Replacing the long-range repulsion in a C₁₀H₁₀ hydrocarbon with one square by a short-range lower bound

The molecule is C₁₀H₁₀, with the SMILES C=CC=C1C(=C)C=C1C=C. Its 10 carbons, numbered in that order, have one π orbital each, and the 10 bonds are 1–2–3–4–5–6, 7–8–9–10, 4–8 and 5–7. The Hamiltonian is H = −Σ tᵢⱼhᵢⱼ + U Σ nᵢ↑nᵢ↓ + Σ Vᵢⱼ(nᵢ − 1)(nⱼ − 1), where hᵢⱼ = Σσ (c†ᵢσ cⱼσ + h.c.) hops along a bond. The hopping tᵢⱼ is 2.2 eV on 2–3, 4–5, 4–8, 5–7 and 8–9, and 2.6 eV on the other bonds, with U = 11.13 eV. The geometry is idealized as flat, with bonds of 1.4 Å, regular rings, radial bonds from the rings and 120° angles in the chains; 1–2–3–4, 2–3–4–8 and 4–8–9–10 are trans. The last sum has each pair of atoms once. At r Å apart, Vᵢⱼ is the Mataga–Nishimoto form U/(1 + Ur/14.4) rounded to 0.01 eV, which at the shortest distances gives 5.35 eV at 1.40 Å, 4.40 eV at 1.98 Å and 3.87 eV at 2.425 Å.

E₀ is the lowest energy of this finite Pariser–Parr–Pople model with 10 π electrons. How much of the repulsion can a short-range model keep, while staying below it as an operator?

Bounds are rounded outwards (lower ones down, upper ones up), and the uniform repulsion W is rounded down. Errors come from the printed numbers.

Up to one-body terms the repulsion is ½Σᵢⱼ Vᵢⱼnᵢnⱼ, with Vᵢᵢ = U. Some of its rows are:
atom 1: 11.13, 5.35, 3.87, 2.88, 2.49, 2.43, 2.09, 2.29, 2.04, 1.71
atom 2: 5.35, 11.13, 5.35, 3.87, 3.28, 3.13, 2.59, 2.83, 2.38, 1.95
atom 3: 3.87, 5.35, 11.13, 5.35, 3.71, 3.08, 3.08, 3.71, 3.08, 2.38
atom 4: 2.88, 3.87, 5.35, 11.13, 5.35, 3.71, 4.40, 5.35, 3.71, 2.83
atom 5: 2.49, 3.28, 3.71, 5.35, 11.13, 5.35, 5.35, 4.40, 3.08, 2.59
atom 6: 2.43, 3.13, 3.08, 3.71, 5.35, 11.13, 3.71, 3.08, 2.37, 2.09
atom 7: 2.09, 2.59, 3.08, 4.40, 5.35, 3.71, 11.13, 5.35, 3.71, 3.28
atom 8: 2.29, 2.83, 3.71, 5.35, 4.40, 3.08, 5.35, 11.13, 5.35, 3.87

Put xᵢ = nᵢ − 1, so that Σxᵢ = 0; all eigenvalues below are on such neutral vectors. If V − W is positive semidefinite on them, dropping ½x·(V − W)x can only lower the energy. This is Onsager's argument, and it leaves the repulsion W and a one-body potential. The simpler model's ground state, tried in the full H, also gives an upper bound. A uniform on-site W can be as large as V's least eigenvalue, 4.501 eV, whose charge pattern is (0.03, −0.11, 0.28, −0.53, 0.44, −0.13, −0.32, 0.48, −0.25, 0.10). With W = 4.5 eV, the dropped term's mean in H's numerical ground state is spread over V's eigenvectors as follows.

eigenvalue v | ⟨x²⟩ along it | ½(v − 4.5)⟨x²⟩
4.501 | 0.5322 | 0.0003
5.066 | 0.5004 | 0.142
5.179 | 0.4541 | 0.154
5.723 | 0.4415 | 0.270
6.140 | 0.4478 | 0.367
7.313 | 0.2030 | 0.286
8.706 | 0.1706 | 0.359
11.548 | 0.0762 | 0.269
14.154 | 0.0487 | 0.235

A small semidefinite program then chooses, for each of three ranges, a W that is positive semidefinite on neutral vectors and makes that mean nearly least, and V − W ⪰ 0 is checked exactly after rounding. The table has each entry where some W isn't 0.

atom or pair | V | W on-site | W up to one bond | W up to two bonds
1 | 11.13 | 6.91 | 7.23 | 8.96
2 | 11.13 | 4.13 | 5.71 | 7.93
3 | 11.13 | 5.14 | 6.18 | 7.63
4 | 11.13 | 4.55 | 5.33 | 6.86
5 | 11.13 | 2.69 | 5.81 | 7.05
6 | 11.13 | 7.46 | 7.32 | 7.61
7 | 11.13 | 5.77 | 6.30 | 7.51
8 | 11.13 | 3.95 | 5.75 | 7.30
9 | 11.13 | 4.11 | 6.30 | 6.64
10 | 11.13 | 6.45 | 7.28 | 7.79
1–2 | 5.35 | 0 | 0.79 | 2.77
2–3 | 5.35 | 0 | 0.53 | 2.22
3–4 | 5.35 | 0 | 0.64 | 1.49
4–5 | 5.35 | 0 | 0.36 | 1.34
4–8 | 5.35 | 0 | 0.45 | 1.62
5–6 | 5.35 | 0 | 1.11 | 1.68
5–7 | 5.35 | 0 | 0.57 | 1.94
7–8 | 5.35 | 0 | 0.68 | 1.64
8–9 | 5.35 | 0 | 0.77 | 1.49
9–10 | 5.35 | 0 | 1.12 | 1.57
1–3 | 3.87 | 0 | 0 | 1.45
2–4 | 3.87 | 0 | 0 | 0.29
3–5 | 3.71 | 0 | 0 | 0.16
3–8 | 3.71 | 0 | 0 | 0.41
4–6 | 3.71 | 0 | 0 | 0.12
4–7 | 4.40 | 0 | 0 | 0.88
4–9 | 3.71 | 0 | 0 | 0.26
5–8 | 4.40 | 0 | 0 | 0.78
6–7 | 3.71 | 0 | 0 | 0.86
7–9 | 3.71 | 0 | 0 | −0.11
8–10 | 3.87 | 0 | 0 | 0.56

Each interacting model's energy is certified by Barta's inequality in Lieb's cone of spin-reflection-positive states, in about 0.7 s. The best determinant found, which breaks spin symmetry with |n↑ − n↓| up to 0.64, gives −15.883 eV, which is 2.553 eV above the last row's upper bound. Errors are measured from that bound, as shares of this correlation energy.

W | largest eigenvalue of V − W | dropped term's mean in H's state | Σ⟨nᵢ↑nᵢ↓⟩ in the simpler model | E₀ ≥ | E₀ ≤ | lower bound's error
none (Hartree) | 14.15 | 8.549 | 2.50 | −30.203 | −14.949 | 461%
uniform on-site | 9.65 | 2.082 | 1.70 | −20.787 | −18.114 | 92%
on-site | 9.02 | 1.349 | 1.59 | −19.955 | −18.230 | 59%
up to one bond | 6.62 | 0.620 | 1.51 | −19.101 | −18.386 | 26%
up to two bonds | 3.70 | 0.221 | 1.46 | −18.667 | −18.427 | 9.0%
all of V | 0.00 | 0.000 | 1.44 | −18.437 | −18.436 | –

Cutting V off in the fluctuations x, while keeping the one-body potential, isn't safe. Taking U alone or U and the bonds' Vᵢⱼ as W leaves least eigenvalues of −6.63 and −7.46 eV in V − W, and gives energies of about −12.719 and −18.852 eV, the first of which is above E₀.